Model of an ion on sidebands of two modes: fifth level of a sector

A doublet (σz = ±1, σ₊ = σ₋† = |↑⟩⟨↓|) couples to untruncated oscillators a and b. In units of a's quantum,
H = a†a + b†b + 0.5σz + 0.6(a²σ₊ + a†²σ₋) + (b†σ₊ + bσ₋).
Enclose the fifth-lowest eigenvalue E among the states that H connects to |0,0,↓⟩ (no quanta in a, none in b).

Bounds are rounded outwards (lower ones down, upper ones up). Gaps come from the printed numbers.

a²σ₊ annihilates |0,0,↓⟩, and b†σ₊ and a†²σ₋ alternately generate |0,0,↓⟩, |0,1,↑⟩, |2,1,↓⟩, |2,2,↑⟩, |4,2,↓⟩, …. In this chain d(n) = ⟨n|H|n⟩ and β(n) = ⟨n−1|H|n⟩², counting sites from 0.
|2j,j,↓⟩: d(2j) = 2j + j − 0.5 = 3j − 0.5, β(2j) = 0.36(2j)(2j−1).
|2j,j+1,↑⟩: d(2j+1) = 2j + (j+1) + 0.5 = 3j + 1.5, β(2j+1) = j+1.
Thus d = −0.5, 1.5, 2.5, 4.5, 5.5, 7.5, 8.5, 10.5, … and β = 0, 1, 0.72, 2, 4.32, 3, 10.8, 4, ….

For any weight q > 0, a link can lower the energy by at most qψ(n)² + (β/q)ψ(n−1)², by a completed square. So H ≥ diag R, with R(n) = d(n) − q(n) − β(n+1)/q(n+1) and q(0) = 0. For the tail, q(2j) = 0.625(2j) and q(2j+1) = 0.625(j+1) give
R(2j) = 3j − 0.5 − 0.625(2j) − 1.6 = 1.75j − 2.1,
R(2j+1) = 3j + 1.5 − 0.625(j+1) − 0.576(2j+1) = 1.223j + 0.299.
Beyond site 12, R(n) ≥ R(13) = 7.637 ≥ x = 4.468, so there the pivots of H − x, eliminated inwards by p(n) = d(n) − x − β(n+1)/p(n+1), are at least q(n). From q(13) = 4.375, rounding down:
p(12): 13.032 − 7/4.375 → 11.432
p(11): 12.032 − 47.52/11.432 → 7.875
p(10): 10.032 − 6/7.875 → 9.27
p(9): 9.032 − 32.4/9.27 → 5.536
p(8): 7.032 − 5/5.536 → 6.128
p(7): 6.032 − 20.16/6.128 → 2.742
p(6): 4.032 − 4/2.742 → 2.573
p(5): 3.032 − 10.8/2.573 → −1.166
p(4): 1.032 + 3/1.166 → 3.604
p(3): 0.032 − 4.32/3.604 → −1.167
p(2): −1.968 + 2/1.167 → −0.255
p(1): −2.968 + 0.72/0.255 → −0.145
p(0): −4.968 + 1/0.145 → 1.928
With four negative pivots, Sylvester's law of inertia allows at most four levels below x, so E ≥ 4.468.

Cutting the chain after site 12 can only raise each level (Ritz). At x = 4.47, rounding up:
p(12): 13.03 → 13.03
p(11): 12.03 − 47.52/13.03 → 8.384
p(10): 10.03 − 6/8.384 → 9.315
p(9): 9.03 − 32.4/9.315 → 5.552
p(8): 7.03 − 5/5.552 → 6.13
p(7): 6.03 − 20.16/6.13 → 2.742
p(6): 4.03 − 4/2.742 → 2.572
p(5): 3.03 − 10.8/2.572 → −1.169
p(4): 1.03 + 3/1.169 → 3.597
p(3): 0.03 − 4.32/3.597 → −1.171
p(2): −1.97 + 2/1.171 → −0.262
p(1): −2.97 + 0.72/0.262 → −0.221
p(0): −4.97 + 1/0.221 → −0.445
Five are negative, so E < 4.47.

Likewise, with more digits and enough sites to converge, for levels 1 to 6:
level | uncoupled | lower | upper
1 | −0.5 | −0.9517 | −0.9516
2 | 1.5 | 1.0205 | 1.0206
3 | 2.5 | 2.1370 | 2.1371
4 | 4.5 | 3.2658 | 3.2659
5 | 5.5 | 4.4692 | 4.4693
6 | 7.5 | 5.9425 | 5.9426
Levels 2 and 3 stay at least 1.11 apart.

Levels 4 to 6 have the mean spacing D ≈ 1.34. Each row is a separate certificate, whose pivots keep more digits than the worked ones.
last site kept | lower (pivots) | upper (chain cut there) | gap/D | time
4 | 2.74 (tail) | 7.32 | 3.4 | 3 ms
6 | 3.96 (tail) | 4.90 | 0.70 | 3 ms
8 | 4.41 | 4.52 | 0.082 | 3 ms
10 | 4.4650 | 4.4720 | 0.0052 | 4 ms
13 | 4.469245 | 4.469300 | 4.1e-5 | 5 ms
16 | 4.469278834 | 4.469278871 | 2.8e-8 | 4 ms
(tail): set by the least R further out.

The uncertified eigenvector's largest weights are 24% on |6,3,↓⟩, 20% on |2,2,↑⟩ and 14% on |4,3,↑⟩, with ⟨a†a⟩ ≈ 4.35, ⟨b†b⟩ ≈ 2.66 and ⟨σz⟩ ≈ −0.018.